Is there a complete gap above band 1 of a body-centred tetragonal lattice with space group I4/mmm?

An atom in the infinite continuum has H = −∇² + V with

V = −2 (cos x cos z + cos y cos z).

The coordinates are the phases bᵢ·r of the conventional cell's reciprocal basis, so ∇² = ∂x² + ∂y² + 1.5∂z², with energies in units of ħ²b₁²/2m. Reciprocal vectors G = (h, j, l) have integer entries with h + j + l even, and |G|² = h² + j² + 1.5l². Bound Δ = min E₂(k) − max E₁(k), over the whole Brillouin zone of the primitive cell.

Bounds are rounded outwards (lower ones down, upper ones up), and squared distances are rounded up. Percentages and bounds on Δ come from the printed numbers, unless marked “before rounding” or “by slope”.

Term by term, V ≥ v = −(2×2) = −4. Treated as separate oscillators (uncertified), the wells give Δ ≈ 2.0.

well at (in units of π) | per primitive cell | V | curvatures κ | quanta √(2κ) | lowest level
(0, 0, 0) | 1 | −4.00 | 2.00, 2.00, 6.00 | 2.00, 2.00, 3.46 | −0.27

Symmetry and time reversal leave 1/16 of the zone, a polyhedron with corners Γ = (0, 0, 0), (1/2, 1/2, 0), (1/2, 1/2, 1/2), (1, 0, 0), (1, 0, 1/6) and (0, 0, 5/6), where |k|² ≤ 25/24. Plane waves up to a cutoff give upper bounds. On the rest H(k) ≥ d(G) = (|G| − |k|max)² − 4. If every d exceeds 1, subtracting Σ V|G⟩⟨G|V/(d − 1) over them (Schur) gives a lower matrix, whose levels below 1 are lower bounds at every k. Where a coarse search puts the edges, the two matrices give:

G² up to | waves | least d | E₁ at (1, 0, 0) | E₂ at (1/2, 1/2, 0)
6.5 | 35 | (√8 − 1.02)² − 4 ≈ −0.7 | ≤ −0.580, no lower bound | ≤ 0.204, no lower bound
10.5 | 71 | (√14 − 1.02)² − 4 ≈ 3.4 | [−0.716, −0.685] | [0.163, 0.181]
18.5 | 159 | (√20 − 1.02)² − 4 ≈ 7.9 | [−0.69322, −0.69284] | [0.175851, 0.175916]

With 159 waves, the symmetry points and corners show that Δ ≤ 0.176 + 0.694 = 0.87:

k | levels for V = 0 | E₁ | E₂
Γ | 0, 2 (×4) | [−0.897, −0.896] | [0.931, 0.932]
(1/2, 1/2, 0) | 1/2 (×2) | [−0.769, −0.768] | [0.175, 0.176]
(1/2, 0, 1/2) | 5/8 (×2) | [−0.770, −0.769] | [0.430, 0.432]
(1/2, 1/2, 1/2) | 7/8 (×4) | [−0.755, −0.753] | [0.469, 0.470]
(1, 0, 0) | 1 (×4) | [−0.694, −0.692] | [0.482, 0.484]
(1, 0, 1/6) | 25/24 (×5) | [−0.705, −0.703] | [0.509, 0.511]

In between, use that H(k) − |k|² is affine in k. Cut the domain into eight cells and freeze the lowest state of each centre. Its energy is at least E₁ and convex in k, so the corners prove E₁ ≤ −0.471:

corners (worst 6 cells) | top Ritz value there
Γ, (1/2, 1/2, 0), (1, 0, 0), (1, 0, 1/6) | −0.509, −0.625, −0.492, −0.471
Γ, (1/2, 1/2, 1/2), (1/2, 0, 1/2), (0, 0, 5/12) | −0.669, −0.480, −0.640, −0.754
Γ, (1/2, 1/2, 1/2), (1/2, 0, 1/12), (1/2, 0, 1/2) | −0.666, −0.482, −0.729, −0.641
(1/2, 0, 1/12), (1/2, 1/2, 0), (1/2, 1/2, 1/2), (1, 0, 1/6) | −0.673, −0.644, −0.549, −0.486
(1/2, 0, 1/12), (1/2, 1/2, 1/2), (1, 0, 1/6), (1/2, 0, 1/2) | −0.652, −0.565, −0.512, −0.696
(0, 0, 5/12), (1/2, 1/2, 1/2), (1/2, 0, 1/2), (0, 0, 5/6) | −0.686, −0.556, −0.690, −0.525

For E₂, cut the domain afresh, and in each cell add to the lower matrix a large multiple of the projector on the centre's lowest state. That has rank one, so the least eigenvalue μ is still at most E₂. For any point c, μ − |k − c|² is concave in k, so its least value at the corners bounds the whole cell. With rounded entries this gives E₂ ≥ 0.073:

corners (worst 6 cells) | μ there | c | squared distance to c | least difference
(1/2, 0, 0), (1/2, 1/2, 0), (1, 0, 0), (1/2, 0, 1/12) | 0.398, 0.131, 0.305, 0.401 | (0.66, 0.34, 0) | 0.142, 0.052, 0.232, 0.152 | 0.073
Γ, (1/2, 1/2, 0), (1/2, 1/2, 1/2), (1/2, 0, 1/12) | 0.780, 0.086, 0.329, 0.416 | (0.5, 0.5, 0.09) | 0.513, 0.013, 0.253, 0.251 | 0.073
(1/4, 1/4, 0), (1/2, 1/2, 0), (1/2, 0, 0), (1/2, 0, 1/12) | 0.417, 0.084, 0.418, 0.419 | (1/2, 1/2, 0) | 0.125, 0, 0.250, 0.261 | 0.084
(1/2, 0, 1/12), (1/2, 1/2, 0), (1/2, 1/2, 1/2), (1, 0, 1/6) | 0.373, 0.164, 0.416, 0.318 | (0.67, 0.33, 0.08) | 0.138, 0.068, 0.323, 0.230 | 0.088
Γ, (1/2, 1/2, 1/2), (1, 0, 1/6), (1/2, 0, 1/2) | 0.689, 0.334, 0.266, 0.412 | (0.67, 0.18, 0.26) | 0.583, 0.218, 0.155, 0.148 | 0.106
(1/2, 0, 1/12), (1/2, 1/2, 0), (1, 0, 0), (1, 0, 1/6) | 0.339, 0.164, 0.388, 0.410 | (0.64, 0.36, 0.04) | 0.153, 0.042, 0.262, 0.284 | 0.122

Conversely, E₁ ≥ −0.69322 at (1, 0, 0) and E₂ ≤ 0.175916 at (1/2, 1/2, 0), so Δ ≤ 0.869136. The slack is the distance to that, as a share of its size. Now bisect the worst cell repeatedly, each half keeping its parent's bound if that is better. Here the corner values and distances aren't rounded. For comparison, the last column uses only that √(E + 4) has slope at most 1 in k, with at least as many cells.

cells | max E₁ ≤ | min E₂ ≥ | Δ ≥ | slack | time | Δ ≥, by slope
3 + 3 | −0.264 | −0.125 | 0.139 | 84% | 65 ms | −4.109
8 + 8 | −0.471 | 0.074 | 0.545 | 37% | 0.2 s | −2.868
40 + 40 | −0.629 | 0.162 | 0.791 | 9.0% | 1.1 s | −1.327
200 + 200 | −0.6920 | 0.1758 | 0.8678 | 0.15% | 5.9 s | −0.298

So 0.8678 ≤ Δ ≤ 0.869136, and the gap is complete. Before rounding, the cutoff's uncertainty in the two levels behind the upper bound makes up 35% of this interval. Discarding the cells whose bounds rule them out puts the maximum within 0.36 of (1, 0, 0) and the minimum within 0.032 of (1/2, 1/2, 0), up to symmetry, so the gap is indirect. The oscillator estimate is about 2.3 times the gap.

The same proof at other depths gives:

V scaled by | max E₁ | min E₂ | Δ
0.25 | [0.771, 0.772] | [0.478, 0.483] | [−0.294, −0.288]
0.5 | [0.345, 0.348] | [0.425, 0.427] | [0.077, 0.082]
0.75 | [−0.150, −0.148] | [0.323, 0.327] | [0.471, 0.477]
1 | [−0.69322, −0.6920] | [0.1758, 0.175916] | [0.8678, 0.869136]

The gap opens between 0.25 and 0.5 times this depth.